Hooke's atom, between two solvable couplings

Two electrons in ℝ³ have H = ½(p₁² + p₂² + r₁² + r₂²) + V in oscillator units, with V = 15/r at distance r. In atomic units that is ω = 1/225. E is the lowest level with relative angular momentum 1 (a triplet) and an unexcited centre of mass.

Bounds are rounded outwards (lower ones down, upper ones up), and λ's fraction of the way between the solvable couplings is rounded down. Relative errors come from the printed numbers.

Write the state as f(r) times the free r exp(−r²/4). On f, H = 4 + K + V, and means ⟨…⟩ have the weight r⁴ exp(−r²/2). Here Krᵏ = k rᵏ − k(k + 3) rᵏ⁻². With V = λ/r and ε = E − 4, f = Σcₖrᵏ needs k(k + 3)cₖ = λcₖ₋₁ + (k − 2 − ε)cₖ₋₂, with c₀ = 1.

To end at degree 5 the series needs ε = 5, and then c₁ = (1/4)λ, c₂ = −1/2 + (1/40)λ², c₃ = −(1/12)λ + (1/720)λ³, c₄ = 3/56 − (19/3360)λ² + (1/20160)λ⁴, c₅ = (37/6720)λ − (17/80640)λ³ + (1/806400)λ⁵ and c₆ = −1/1008 + (5/24192)λ² − (1/207360)λ⁴ + (1/43545600)λ⁶. The largest zero of c₆, λ ≈ 12.370702, gives the nodeless ground state f ≈ 1 + 3.093r + 3.326r² + 1.598r³ + 0.3499r⁴ + 0.02828r⁵.

To end at degree 6 the series needs ε = 6, and then c₁ = (1/4)λ, c₂ = −3/5 + (1/40)λ², c₃ = −(37/360)λ + (1/720)λ³, c₄ = 3/35 − (73/10080)λ² + (1/20160)λ⁴, c₅ = (331/33600)λ − (23/80640)λ³ + (1/806400)λ⁵, c₆ = −1/315 + (2453/5443200)λ² − (31/4354560)λ⁴ + (1/43545600)λ⁶ and c₇ = −(1313/7056000)λ + (8011/762048000)λ³ − (13/108864000)λ⁵ + (1/3048192000)λ⁷. The largest zero of c₇, λ ≈ 15.512186, gives likewise f ≈ 1 + 3.878r + 5.416r² + 3.590r³ + 1.215r⁴ + 0.2020r⁵ + 0.01302r⁶.

ε(λ) is concave, being a minimum of linear functions, and λ = 15 lies at least 0.83696 of the way from 12.370702 to 15.512186, so ε ≥ 5 + 0.83696 ≥ 5.8369. The two exact states, used as trial states, give the tangents 5 + 2.629298 × 0.3290584 ≤ 5.86520 and 6 − 0.512186 × 0.3084282 ≤ 5.84203, whose slopes are their means of 1/r. The chord can be rescaled. Give the first problem 0.17 of the relative kinetic energy and 0.138 of the trap, and the second the rest. They use 12.370702(0.17³ × 0.138)^¼ + 15.512186(0.83³ × 0.862)^¼ ≈ 14.9936 of λ, so ε ≥ (15/2)√(0.17 × 0.138) + (17/2)√(0.83 × 0.862) − 5/2 ≥ 5.8384.

At λ = 15 itself, take ε = 5.835, the best from a scan, and stop at degree 6, working with exact coefficients and rounding only for display:
f ≈ 1 + 3.75r + 5.0415r² + 3.1940r³ + 1.0205r⁴ + 0.15633r⁵ + 0.0087460r⁶
(K + V − 5.835)f ≈ 0.0006526r⁵ + 0.001443r⁶.
Both are positive, so Barta gives ε ≥ 5.835.
With 5.99 and degree 5:
f ≈ 1 + 3.75r + 5.026r² + 3.14875r³ + 0.97063r⁴ + 0.12862r⁵
(K + V − 5.99)f ≈ −0.002313r⁴ − 0.1273r⁵.
Their signs differ everywhere, so the mean energy is lower and ε ≤ 5.99.

⟨Krᵏ⟩ = 0 and ⟨r⟩ = μ = (8/3)√(2/π) ≈ 2.127692 give ⟨r²⟩ = 5, ⟨r³⟩ = 6μ, ⟨r⁴⟩ = 35, ⟨r⁵⟩ = 48μ, ⟨r⁶⟩ = 315, ⟨r⁷⟩ = 480μ and ⟨r⁸⟩ = 3465, and so on. So Barta's unrounded f has ⟨f²⟩ ≈ 36164, mean 5.835 + 0.00626058 and variance 9.18×10⁻⁶. The series ends at degree 7 with one change of sign at λ ≈ 13.00, where the second level is therefore at least 7, and it rises with λ, so Temple subtracts 9.18×10⁻⁶/(7 − 5.84126058).

Against the estimate ε ≈ 5.84125544 from 14 powers:
method | ε | relative error
chord | ≥ 5.8369 | 0.075%
rescaled chord | ≥ 5.8384 | 0.049%
series of degree 6 | ≥ 5.835 | 0.11%
Temple | ≥ 5.8412526 | 4.9×10⁻⁵%
better tangent | ≤ 5.84203 | 0.013%
series of degree 5 | ≤ 5.99 | 2.5%
mean of Barta's f | ≤ 5.8412606 | 8.8×10⁻⁵%
Hence 9.8412526 ≤ E ≤ 9.8412606.